Two-dimensional He⁺ in a trap and in an electric field of 800: bounding the mean square of z from both sides by a moment bootstrap

An electron moves in the xz plane at distance r from a nucleus of charge 2 fixed at the origin. A harmonic trap of frequency 50 is centred on the origin. An electric field of 800 is parallel to z. E is the ground-state energy. In atomic units
  H = −∇²/2 + V, with V = −2/r + 800z + 1250r².
Take it as known from a trial state that E ≤ −84.8627. The trial state's other means are not bounds, however. The task is to bound the mean square of z in the exact state, without a basis set.

The configurations are |z| ≤ r. The lowest state is unique and has no nodes, so it is a function of r and z. With Δ = ∇²,
  |∇r|² = 1, |∇z|² = 1, ∇r·∇z = z/r, Δr = 1/r, Δz = 0.
The quantity to bound is the mean of O = z². In the trial state, which comes from a large variational calculation, this mean is about 0.106 (computed).

Let ψ be the lowest state, ⟨X⟩ the mean of X with weight |ψ|², and g = ∇ ln ψ. For any function f, ⟨f(H − E)⟩ = 0, which after integrating by parts reads
  ⟨f|g|²/2 + f(V − E) − Δf/4⟩ = 0.
For any vector field Y, integrating by parts gives
  ⟨Y·g + div Y/2⟩ = 0,
where div(h∇v) = ∇h·∇v + hΔv. Here Y and ∇f must stay bounded near the charges, have no jumps, and grow at most like a power, so that no boundary term is left. The bootstrap keeps a few of these identities, forgets that they come from a wave function, and allows any probability distribution of the configuration and of g that satisfies them. The bound is the most extreme mean of any allowed distribution. An identity that this distribution already satisfies can't improve it alone. One that it violates may not either, if other distributions tie with it. To prove a bound, add the identities with multipliers, so that f and Y become sums, and κ multiplies the virial theorem, ⟨|g|²/2 − V′/2⟩ = 0, where V′ is the derivative of V with respect to a dilation, which multiplies each term by its degree in length. Completing the square in g gives
  ⟨f(V − E) − κV′/2 − Δf/4 + div Y/2 − |Y|²/(2(f + κ))⟩ ≤ 0, provided that f ≥ 0 and f + κ ≥ 0.
As f ≥ 0, this stays true with E raised to −84.8627. Call the function in these brackets U. Then if O + U ≥ C everywhere, ⟨O⟩ ≥ C, and if O − U ≤ C everywhere, ⟨O⟩ ≤ C. “Proved” means that this was verified rigorously for all configurations by Bernstein subdivision. Proved bounds are rounded outwards. Limits are for ε → 0⁺, and a vanishing probability can still add to a mean that is large there. The distributions are rounded, so they meet even the kept identities only to within about 3% of their terms.

Each round scans a list of 26 simple identities for single additions, taking each f with its matching Y. It also looks for groups, by adding all the identities up to some degree and, if they gain, dropping the least useful in turn. It sets aside additions that gain too little, are numerically doubtful, or would bring more than 6 new identities or 14 in all. Of the rest it keeps the one with the largest estimate of ln(old gap/new gap)/(n + 1), even if another has a better bound. Here n is the number of identities added, and the gap is to the trial state's mean of O. Any other additions shown are picked afterwards, and only if their bounds are worse and don't nearly tie. The tests on the distributions also come afterwards, and play no part in the choice.

First the lower bound. Start with (1) and (2):
  (1) f = 1: ⟨|g|²⟩/2 − 2⟨1/r⟩ + 800⟨z⟩ + 1250⟨r²⟩ − E = 0.
  (2) Y = ∇r: ⟨∇r·g⟩ + ⟨1/r⟩/2 = 0.
With f = 0.0005 and Y = 0.002∇r, ⟨O⟩ ≥ 0.013 is proved.
The allowed distribution with the smallest ⟨O⟩ is about this one (computed), which no wave function has:
  probability 1 at r = 0.118, z = −0.118 (along −z), with g = −4∇r

Round 1. Some of the candidate identities, tested on this distribution with E = −84.8627:
  (3) Y = ∇z: ⟨∇z·g⟩ = 0.
    Here the left side is 4.00.
  (4) The virial theorem, from ⟨[H, G]⟩ = 0 for the generator G of dilations: ⟨|g|²⟩/2 − ⟨1/r⟩ − 400⟨z⟩ − 1250⟨r²⟩ = 0.
    Here the left side is 8.0 − 8.5 + 47.2 − 17.4 ≈ 29.3.
  (5) Y = r∇r: ⟨r∇r·g⟩ + 1 = 0.
    Here the left side is −0.47 + 1.00 ≈ 0.53.
Adding identities to those kept so far would give (computed):
  (4): ⟨O⟩ ≥ 0.036
  (3), (4) and (5): ⟨O⟩ ≥ 0.065
  (3): ⟨O⟩ ≥ 0.028
Keep (3), (4) and (5). Leaving one of them out would give, for example (computed):
  (3) and (4) alone: ⟨O⟩ ≥ 0.044
  (3) and (5) alone: ⟨O⟩ ≥ 0.053
With f = 0.0022, Y = (0.011 + 0.07r)∇r + 0.025∇z and κ = 0.0009, ⟨O⟩ ≥ 0.064 is proved.

Round 2. Some of the candidate identities:
  (6) Y = r∇z: ⟨r∇z·g⟩ + ⟨z/r⟩/2 = 0.
  (7) f = r²: ⟨r²|g|²⟩/2 − 1 − 2⟨r⟩ + 800⟨r²z⟩ + 1250⟨r⁴⟩ − E⟨r²⟩ = 0.
  (8) Y = r²∇r: ⟨r²∇r·g⟩ + 3⟨r⟩/2 = 0.
  (9) Y = z∇z: ⟨z∇z·g⟩ + 1/2 = 0.
  (10) f = z: ⟨z|g|²⟩/2 − 2⟨z/r⟩ + 800⟨z²⟩ + 1250⟨r²z⟩ − E⟨z⟩ = 0.
  (11) Y = z∇r: ⟨z∇r·g⟩ + ⟨z/r⟩ = 0.
Adding identities to those kept so far would give (computed):
  (6), (7) and (8): ⟨O⟩ ≥ 0.089
  (9): ⟨O⟩ ≥ 0.066
  (6): no gain (meaning under about 1% of what is left to gain)
  (10) and (11): ⟨O⟩ ≥ 0.067
  (11): ⟨O⟩ ≥ 0.067
Keep (6), (7) and (8). Leaving one of them out would give, for example (computed):
  (6) and (7) alone: no gain
  (7) and (8) alone: ⟨O⟩ ≥ 0.074
With f = 0.00403 + 0.012r², Y = (0.0192 + 0.06r + 0.5r²)∇r + (0.0452 + 0.106r)∇z and κ = 0.0014, ⟨O⟩ ≥ 0.089 is proved.

Round 3. Some of the candidate identities:
  (12) f = r: ⟨r|g|²⟩/2 − ⟨1/r⟩/4 − 2 + 800⟨rz⟩ + 1250⟨r³⟩ − E⟨r⟩ = 0.
  (13) Y = r²∇z: ⟨r²∇z·g⟩ + ⟨z⟩ = 0.
  (14) Y = rz∇r: ⟨rz∇r·g⟩ + 3⟨z⟩/2 = 0.
Adding identities to those kept so far would give (computed):
  (11): ⟨O⟩ ≥ 0.0896
  (12): ⟨O⟩ ≥ 0.0904
  (9): no gain
  (14): ⟨O⟩ ≥ 0.0895
  (9), (10), (12), (13) and (14): ⟨O⟩ ≥ 0.0956
Keep (9), (10), (12), (13) and (14). Leaving one of them out would give, for example (computed):
  (9), (10), (12) and (13) alone: ⟨O⟩ ≥ 0.0913
  (9), (10), (12) and (14) alone: ⟨O⟩ ≥ 0.0944
With f = 0.00152 + 0.035r + 0.0284z + 0.0036r², Y = (0.02743 + 0.075r + 1.92r² + 1.6rz)∇r + (0.0315 + 0.63r + 0.42z − 0.2r²)∇z and κ = 0.0018, ⟨O⟩ ≥ 0.0952 is proved.
One more round was tried, but did not end in a better proved bound.

Now the upper bound. Start with (1) and (2).
With f = 0.002 and Y = 0.008∇r, ⟨O⟩ ≤ 0.273 is proved.
The allowed distribution with the largest ⟨O⟩ is about this one (computed), which no wave function has:
  probability 1 at r = 0.522, z = −0.522 (along −z), with g = −4∇r
  probability 6.1ε at r = ε, z = ε (at the origin, along +z), with g = −4∇r

Round 1. Some of the candidate identities, tested on this distribution with E = −84.8627:
  (10) as above.
    Here the left side is −4 + 2 + 218 − 178 − 44 ≈ −6.
  (11) as above.
    Here the left side is 2.09 − 1.00 ≈ 1.09.
  (4) as above.
    Here the left side is 8 − 8 + 209 − 341 ≈ −132.
Adding identities to those kept so far would give (computed):
  (10) and (11): ⟨O⟩ ≤ 0.268
  (4): ⟨O⟩ ≤ 0.180
Keep (4). With f = 0.0012, Y = 0.003∇r and κ = −0.0009, ⟨O⟩ ≤ 0.182 is proved.

Round 2. Adding identities to those kept so far would give (computed):
  (3): ⟨O⟩ ≤ 0.156
  (3), (5) and (9): ⟨O⟩ ≤ 0.137
  (9): ⟨O⟩ ≤ 0.158
Keep (3), (5) and (9). Leaving one of them out would give, for example (computed):
  (3) and (9) alone: ⟨O⟩ ≤ 0.156
  (3) and (5) alone: ⟨O⟩ ≤ 0.147
With f = 0.002, Y = (0.006 + 0.07r)∇r + (0.021 − 0.026z)∇z and κ = −0.001, ⟨O⟩ ≤ 0.138 is proved.

Round 3. Adding identities to those kept so far would give (computed):
  (11): ⟨O⟩ ≤ 0.136
  (6): ⟨O⟩ ≤ 0.136
  (7) and (8): ⟨O⟩ ≤ 0.118
Keep (7) and (8). Leaving one of them out would give, for example (computed):
  (7) alone: no gain
With f = 0.00276 + 0.011r², Y = (0.0143 + 0.03r + 0.4r²)∇r + (0.033 − 0.11z)∇z and κ = −0.0006, ⟨O⟩ ≤ 0.1188 is proved.

Round 4. Some of the candidate identities:
  (15) Y = z²∇r: ⟨z²∇r·g⟩ + 3⟨z²/r⟩/2 = 0.
Adding identities to those kept so far would give (computed):
  (11): ⟨O⟩ ≤ 0.1182
  (6): ⟨O⟩ ≤ 0.1160
  (15): ⟨O⟩ ≤ 0.1178
  (6) and (12): ⟨O⟩ ≤ 0.1086
  (12): ⟨O⟩ ≤ 0.1180
  (10) and (11): ⟨O⟩ ≤ 0.1157
Keep (6) and (12). With f = 0.000708 + 0.023r + 0.0028r², Y = (0.01593 + 0.006r + 1.27r²)∇r + (0.01 + 0.4r − 0.024z)∇z and κ = 0.00018, ⟨O⟩ ≤ 0.1087 is proved.

Together, 0.0952 ≤ ⟨O⟩ ≤ 0.1087.